Entropy of a four-state model with exclusions on the square lattice

Each site of the infinite square lattice is in one of the states a, b, c, d. Nearest neighbours must form one of the pairs aa, ab, ac, bd, in either order. All allowed configurations have weight 1. Bound κ = lim Z^(1/N), where Z sums these weights on a rectangle of N sites with free boundaries. The entropy per site is ln κ.

Bounds are rounded outwards (lower ones down, upper ones up), and the gaps between them come from the printed numbers.

Let λₙ and μₙ be the growth factors of Z per row on an open strip and on a cylinder, with rows of n sites. Building Z column by column instead uses a matrix S that is symmetric, because the weights are mirror symmetric. Rayleigh's principle for S, with half of a strip as trial vector, gives κ^(n−m) ≥ λₙ/λₘ for odd m < n, and tr Sⁿ gives κⁿ ≤ μₙ for even n (Calkin–Wilf).

Each growth factor is the top eigenvalue of a transfer matrix T. Rows equivalent under spatial symmetry form one class. Entry (i, j) sums the weights of all rows of class j that can follow one of class i. Rows that are forbidden, or that nothing can follow, are left out.

Strip of 1, on a, b, c, d: T = [1 1 1 0; 1 0 0 1; 1 0 0 0; 0 1 0 0] has the characteristic factor x⁴ − x³ − 3x² + x + 1, so λ₁ ≈ 2.0953.
Strip of 2, on aa, ab, ac, bd: T = [1 2 2 0; 1 1 1 1; 1 1 1 0; 0 1 0 1] has the characteristic factor x⁴ − 4x³ + 4x + 1, so λ₂ ≈ 3.6855. Closing it changes nothing, so μ₂ = λ₂.
Strip of 3, on aaa, aab, aac, aba, abd, aca, bab, bac, bdb, cac, dbd: T = [1 2 2 1 0 1 1 2 0 1 0; 1 1 1 1 1 1 0 0 0 0 0; 1 1 1 1 0 1 0 0 0 0 0; 1 2 2 0 0 0 1 2 1 1 0; 0 1 0 0 0 0 1 1 1 0 0; 1 2 2 0 0 0 1 2 0 1 0; 1 0 0 1 2 1 0 0 0 0 1; 1 0 0 1 1 1 0 0 0 0 0; 0 0 0 1 2 0 0 0 0 0 1; 1 0 0 1 0 1 0 0 0 0 0; 0 0 0 0 0 0 1 0 1 0 0] maps (18, 11, 10, 14, 5, 14, 9, 8, 4, 7, 2) to (120, 72, 67, 96, 32, 92, 58, 51, 26, 46, 13), so 51/8 ≤ λ₃ ≤ 96/14. Numerically, λ₃ ≈ 6.6152.
Cylinder of 3, on aaa, aab, aac: T = [1 3 3; 1 2 2; 1 2 2] has the characteristic factor x² − 5x − 2, so μ₃ = (5 + √33)/2 ≈ 5.3723.
Strip of 4, on aaaa, aaab, aaac, aaba, aabd, aaca, abab, abac, abdb, acab, acac, baab, baac, babd, bdbd, caac, cabd: T = [1 2 2 2 0 2 2 2 0 2 2 1 2 0 0 1 0; 1 1 1 2 1 2 1 1 0 1 1 0 0 1 0 0 1; 1 1 1 2 0 2 1 1 0 1 1 0 0 0 0 0 0; 1 2 2 1 0 1 1 1 1 1 1 1 2 0 0 1 0; 0 1 0 0 0 0 1 0 1 1 0 1 1 0 0 0 0; 1 2 2 1 0 1 1 1 0 1 1 1 2 0 0 1 0; 1 1 1 1 1 1 1 1 1 1 1 0 0 1 1 0 1; 1 1 1 1 0 1 1 1 1 1 1 0 0 0 0 0 0; 0 0 0 1 1 0 1 1 1 0 0 0 0 1 1 0 1; 1 1 1 1 1 1 1 1 0 1 1 0 0 1 0 0 1; 1 1 1 1 0 1 1 1 0 1 1 0 0 0 0 0 0; 1 0 0 2 2 2 0 0 0 0 0 0 0 0 0 0 0; 1 0 0 2 1 2 0 0 0 0 0 0 0 0 0 0 0; 0 1 0 0 0 0 1 0 1 1 0 0 0 1 1 0 0; 0 0 0 0 0 0 1 0 1 0 0 0 0 1 1 0 0; 1 0 0 2 0 2 0 0 0 0 0 0 0 0 0 0 0; 0 1 0 0 0 0 1 0 1 1 0 0 0 0 0 0 0] maps (43, 28, 26, 31, 10, 30, 24, 22, 10, 23, 21, 16, 15, 8, 4, 14, 7) to (513, 334, 309, 372, 116, 362, 287, 258, 116, 273, 248, 185, 175, 97, 46, 165, 85), so 46/4 ≤ λ₄ ≤ 85/7. Numerically, λ₄ ≈ 11.906.
Cylinder of 4, on aaaa, aaab, aaac, abab, abac, abdb, acac, bdbd: T = [1 4 4 2 4 0 2 0; 1 3 3 1 2 1 1 0; 1 3 3 1 2 0 1 0; 1 2 2 1 2 2 1 1; 1 2 2 1 2 1 1 0; 0 1 0 1 1 2 0 1; 1 2 2 1 2 0 1 0; 0 0 0 1 0 2 0 1] maps (18, 12, 12, 11, 10, 4, 10, 2) to (196, 135, 131, 117, 111, 43, 107, 21), so 21/2 ≤ μ₄ ≤ 135/12. Numerically, μ₄ ≈ 10.976.

Each eigenvalue lies between a Rayleigh quotient and the largest ratio (Tv)ᵢ/vᵢ of a positive vector (Collatz–Wielandt), and what follows uses those enclosures unrounded, or the exact values. The table takes the best m, and gives the least gap so far in ln κ over the entropy, Δ ≈ 0.589 per site. The time at n = 5 includes finding μ₅.
n | m | κ ≥ | κ ≤ | gap/Δ | time
2 | 1 | 1.7589 | 1.9198 | 15% | <0.01 s
3 | 1 | 1.7768 | – | 13% | <0.01 s
4 | 3 | 1.7997 | 1.8202 | 1.9% | <0.01 s
5 | 3 | 1.8004 | – | 1.9% | 0.02 s
6 | 5 | 1.8014 | 1.8072 | 0.55% | 0.05 s
7 | 5 | 1.8015 | – | 0.54% | 0.05 s
8 | 7 | 1.8016 | 1.8037 | 0.20% | 2 s
9 | 7 | 1.8016 | – | 0.20% | 2 s

Parity matters here: μ₃^(1/3) = 1.751 is below κ.

Altogether 1.8016 ≤ κ ≤ 1.8037, so 0.5886 ≤ ln κ ≤ 0.5899. With activities exp(∓0.1) for state a, μ₈ gives κ ≤ 1.6838 and κ ≤ 1.9352. By convexity, with κ ≥ 1.8016, its share ρ of the sites obeys 0.676 ≤ ρ ≤ 0.716.